Temple–Kato bounds from the top down for a cosine potential between two walls

(a) A particle on 0 < θ < π, with ψ = 0 at both ends, has H = −d²/dθ² + V with V = −(1/4) cos θ − (1/2) cos 2θ − 2 cos 3θ (ħ²/2m = 1). E₀ < E₁ < … are its levels. Starting from a crude lower bound on E₂, enclose E₁ and then E₀.
(b) As in (a), with V = −cos θ − (1/2) cos 2θ − 2 cos 3θ.

Bounds are rounded outwards (lower ones down, upper ones up). Gaps and percentages come from the rounded numbers as printed.

(a) Writing ψ = f(θ) sin θ turns H into −∇² + V on f, where ∇²f = f″ + 2f′ cot θ, with weight sin²θ, and V gains the constant 1. With c = cos θ ∈ [−1, 1] and the constant 1 included, V = −8c³ − c² + 23c/4 + 3/2.

Without V, level n is n(n + 2). Since
  V + 7/4 = −8c³ − c² + 23c/4 + 13/4 = (1 − c)[8(c + 9/16)² + 23/32] ≥ 0
min–max gives E₂ ≥ 8 − 7/4 = 25/4.

Write η for a state's mean energy and σ² for its variance. For χ = c, (H − 4)χ = −8c⁴ − c³ + 23c²/4 + c/2. Averaging over the normalized measure, ⟨cⁿ⁺²⟩/⟨cⁿ⟩ = (n + 1)/(n + 4) and odd moments vanish, so ⟨c²⟩ = 1/4, ⟨c⁴⟩ = 1/8, ⟨c⁶⟩ = 5/64 and ⟨c⁸⟩ = 7/128. Then
  ‖χ‖² = ⟨c²⟩ = 1/4
  (χ, (H − 4)χ) = ⟨−8c⁵ − c⁴ + 23c³/4 + c²/2⟩ = −1/8 + 1/8 = 0
  ‖(H − 4)χ‖² = ⟨64c⁸ + 16c⁷ − 91c⁶ − 39c⁵/2 + 513c⁴/16 + 23c³/4 + c²/4⟩ = 7/2 − 455/64 + 513/128 + 1/16 = 59/128
so η₁ = 4 and σ₁² = (59/128)/(1/4) = 59/32. As (H − E₁)(H − 25/4) ≥ 0, E₁ ≥ 4 − (59/32)/(25/4 − 4) = 229/72 > 3.18.

Now E₁ ≥ 19/6 serves in Temple's inequality for the lowest level. For f = 1 − c, (H − 1)f = 8c⁴ − 7c³ − 27c²/4 + 9c/4 + 1/2. With the same moments,
  ‖f‖² = ⟨c² − 2c + 1⟩ = 1/4 + 1 = 5/4
  (f, (H − 1)f) = ⟨−8c⁵ + 15c⁴ − c³/4 − 9c² + 7c/4 + 1/2⟩ = 15/8 − 9/4 + 1/2 = 1/8
  ‖(H − 1)f‖² = ⟨64c⁸ − 112c⁷ − 59c⁶ + 261c⁵/2 + 353c⁴/16 − 299c³/8 − 27c²/16 + 9c/4 + 1/4⟩ = 7/2 − 295/64 + 353/128 − 27/64 + 1/4 = 189/128
so η = 1 + (1/8)/(5/4) = 11/10 and σ² = (189/128)/(5/4) − (1/10)² = 937/800. Thus E₀ ≥ 11/10 − (937/800)/(19/6 − 11/10) = 529/992 > 0.53.

Since E₀ ≤ 11/10, also (H − 11/10)(H − E₁) ≥ 0, and χ gives Kato's E₁ ≤ 4 + (59/32)/(4 − 11/10) = 2151/464 < 4.64.

So 0.53 ≤ E₀ ≤ 1.10, a gap of 15% of the zero-point energy (3.68). Numerically (uncertified) E₀ ≈ 0.934. On the same scale the lower bound misses it by 11%, and the upper by 4.5%. The interval 3.18 ≤ E₁ ≤ 4.64, around the numerical 4.178, is 45% of the numerical spacing. Note that η₁ ≈ 4.000 lies below E₁, so it is no upper bound.

(b) With c = cos θ ∈ [−1, 1] and the constant 1 included, V = −8c³ − c² + 5c + 3/2.

Without V, level n is n(n + 2). Since
  V + 5/2 = −8c³ − c² + 5c + 4 = (1 − c)[8(c + 9/16)² + 47/32] ≥ 0
min–max gives E₂ ≥ 8 − 5/2 = 11/2.

For χ = c, (H − 4)χ = −8c⁴ − c³ + 5c² + c/2. Averaging over the normalized measure, ⟨cⁿ⁺²⟩/⟨cⁿ⟩ = (n + 1)/(n + 4) and odd moments vanish, so ⟨c²⟩ = 1/4, ⟨c⁴⟩ = 1/8, ⟨c⁶⟩ = 5/64 and ⟨c⁸⟩ = 7/128. Then
  ‖χ‖² = ⟨c²⟩ = 1/4
  (χ, (H − 4)χ) = ⟨−8c⁵ − c⁴ + 5c³ + c²/2⟩ = −1/8 + 1/8 = 0
  ‖(H − 4)χ‖² = ⟨64c⁸ + 16c⁷ − 79c⁶ − 18c⁵ + 24c⁴ + 5c³ + c²/4⟩ = 7/2 − 395/64 + 3 + 1/16 = 25/64
so η₁ = 4 and σ₁² = (25/64)/(1/4) = 25/16. As (H − E₁)(H − 11/2) ≥ 0, E₁ ≥ 4 − (25/16)/(11/2 − 4) = 71/24 > 2.95.

Now E₁ ≥ 29/10 serves in Temple's inequality for the lowest level. For f = 1, (H − 3/2)f = −8c³ − c² + 5c. With the same moments,
  (f, (H − 3/2)f) = ⟨−8c³ − c² + 5c⟩ = −1/4
  ‖(H − 3/2)f‖² = ⟨64c⁶ + 16c⁵ − 79c⁴ − 10c³ + 25c²⟩ = 5 − 79/8 + 25/4 = 11/8
so η = 3/2 − 1/4 = 5/4 and σ² = 11/8 − (1/4)² = 21/16. Thus E₀ ≥ 5/4 − (21/16)/(29/10 − 5/4) = 5/11 > 0.45.

Since E₀ ≤ 5/4, also (H − 5/4)(H − E₁) ≥ 0, and χ gives Kato's E₁ ≤ 4 + (25/16)/(4 − 5/4) = 201/44 < 4.57.

So 0.45 ≤ E₀ ≤ 1.25, a gap of 17% of the zero-point energy (4.60). Numerically (uncertified) E₀ ≈ 1.097. On the same scale the lower bound misses it by 14%, and the upper by 3.3%. The interval 2.95 ≤ E₁ ≤ 4.57, around the numerical 3.962, is 57% of the numerical spacing.